Sharing the kinetic energy among the terms of the potential −0.25/r − 10/√r + r in four dimensions

In the continuum in four dimensions, H = −∇² + V(r) (ħ = 1, mass ½), with V(r) = −0.25/r − 10/√r + r. Bound the lowest level E for ℓ = 0, ℓ = 2 and ℓ = 4 by splitting H into three one-term problems. Errors, in brackets, are relative to the kinetic energy.

Bounds are rounded outwards (lower ones down, upper ones up), and the scaled levels ε are rounded down. Errors come from the printed numbers.

Give each term a share x of T = −∇². The lowest level of a sum is at least the sum of the lowest levels, which by scaling are 0.0625ε/x for −0.25/r, 10^(4/3) ε/x^(1/3) for −10/√r and x^(1/3) ε for r. Each ε is the level for coefficients of unit size. It depends on λ, where the centrifugal term is (λ² − ¼)/r². For −1/r, ε = −1/(1 + 2λ)². Validated node counts bound ε from below in the other cases. The best shares make ⟨T⟩ equal in the pieces' own ground states. Next, λ²/r² can have its own shares y, so that a piece's kinetic part is proportional to x(−d²/dr² − 1/(4r²)) + yλ²/r², and its own λ is λ√(y/x). The best y make the pieces agree on ⟨1/r²⟩ too. Moments are uncertified, as is a piece's slack, which is its energy in the true state minus its lowest level. Errors are measured from the middle of the true level's interval.

For ℓ = 0, λ = 1, and the true level has −6.544855 < E < −6.544854, ⟨T⟩ ≈ 3.33 and ⟨1/r²⟩ ≈ 2.01. With ε = −1/9, −0.34284 and 2.87209, equal shares give −0.021 − 10.653 + 1.991, or E ≥ −8.69 (64%), and ⟨T⟩ ≈ 0.0625, 10.7 and 1.99. Shares 0.0457, 0.7993 and 0.155 give −0.1520 − 7.9589 + 1.5428, or E ≥ −6.569 (0.73%), with ⟨T⟩ ≈ 3.33, 3.32 and 3.32, and ⟨1/r²⟩ ≈ 2.22, 2.04 and 1.76. With both kinds of share:
term | x | y | own λ | ε | level | ⟨1/r²⟩ | share of slack
−0.25/r | 0.032 | 0.0541 | 1.3002 | −0.0771399 | −0.15066 | 2.01 | 7%
−10/√r | 0.748 | 0.8289 | 1.0527 | −0.335616 | −7.96542 | 2.01 | 19%
r | 0.22 | 0.117 | 0.72926 | 2.58957 | 1.56327 | 2.01 | 74%
This sums to E ≥ −6.5529 (0.24%), so y removes 67% of the error. The radial function exp(−½r/b) has ⟨H⟩ ≈ 0.25/b² − 0.0833333/b − 5.53892/√b + 4b. At b = 0.273 that is 3.3544 − 0.3053 − 10.6009 + 1.0920, so E ≤ −6.459 (2.6%). The radial function exp(−½(r/b)^1.3) has ⟨H⟩ ≈ 0.68167156/b² − 0.1363186/b − 7.1420673/√b + 2.308578b. At b = 0.453 that is 3.321840 − 0.300924 − 10.611453 + 1.045786, so E ≤ −6.54475 (0.0031%).

For ℓ = 2, λ = 3, and the true level has −1.796944 < E < −1.796943, ⟨T⟩ ≈ 2.91 and ⟨1/r²⟩ ≈ 0.261. With ε = −1/49, −0.200595 and 4.65816, equal shares give −0.004 − 6.233 + 3.230, or E ≥ −3.01 (42%), and ⟨T⟩ ≈ 0.0115, 6.23 and 3.23. Shares 0.0209, 0.5901 and 0.389 give −0.06103 − 5.15242 + 3.40041, or E ≥ −1.814 (0.59%), with ⟨T⟩ ≈ 2.92, 2.91 and 2.91, and ⟨1/r²⟩ ≈ 0.278, 0.268 and 0.251. With both kinds of share:
term | x | y | own λ | ε | level | ⟨1/r²⟩
−0.25/r | 0.011 | 0.0231 | 4.3474 | −0.0106395 | −0.06045 | 0.261
−10/√r | 0.46 | 0.6199 | 3.4826 | −0.184526 | −5.14997 | 0.261
r | 0.529 | 0.357 | 2.4645 | 4.21832 | 3.41160 | 0.261
This sums to E ≥ −1.7989 (0.067%), so y removes 89% of the error. The radial function r² exp(−½(r/b)^1.4) has ⟨H⟩ ≈ 1.29864234/b² − 0.0807981/b − 5.611035/√b + 3.412215b. At b = 0.667 that is 2.919026 − 0.121137 − 6.870369 + 2.275947, so E ≤ −1.79653 (0.014%).

For ℓ = 4, λ = 5, and the true level has 0.7640534 < E < 0.7640535, ⟨T⟩ ≈ 3.11 and ⟨1/r²⟩ ≈ 0.108. With ε = −1/121, −0.149577 and 6.14867, equal shares give −0.002 − 4.648 + 4.263, or E ≥ −0.39 (37%), and ⟨T⟩ ≈ 0.00465, 4.65 and 4.26. Shares 0.0129, 0.451 and 0.5361 give −0.0400 − 4.2022 + 4.9949, or E ≥ 0.752 (0.39%), with ⟨T⟩ ≈ 3.10, 3.11 and 3.11, and ⟨1/r²⟩ ≈ 0.113, 0.111 and 0.106. With both kinds of share:
term | x | y | own λ | ε | level | ⟨1/r²⟩
−0.25/r | 0.006 | 0.0138 | 7.5829 | −0.00382656 | −0.039860 | 0.108
−10/√r | 0.31 | 0.472 | 6.1696 | −0.131851 | −4.197231 | 0.108
r | 0.684 | 0.5142 | 4.3352 | 5.67527 | 5.000406 | 0.108
This sums to E ≥ 0.76331 (0.024%), so y removes 94% of the error. The radial function r⁴ exp(−½(r/b)^1.5) has ⟨H⟩ ≈ 2.21919725/b² − 0.0672355/b − 5.1459646/√b + 3.94523955b. At b = 0.845 that is 3.1080106 − 0.0795686 − 5.5980715 + 3.3337274, so E ≤ 0.764098 (0.0014%).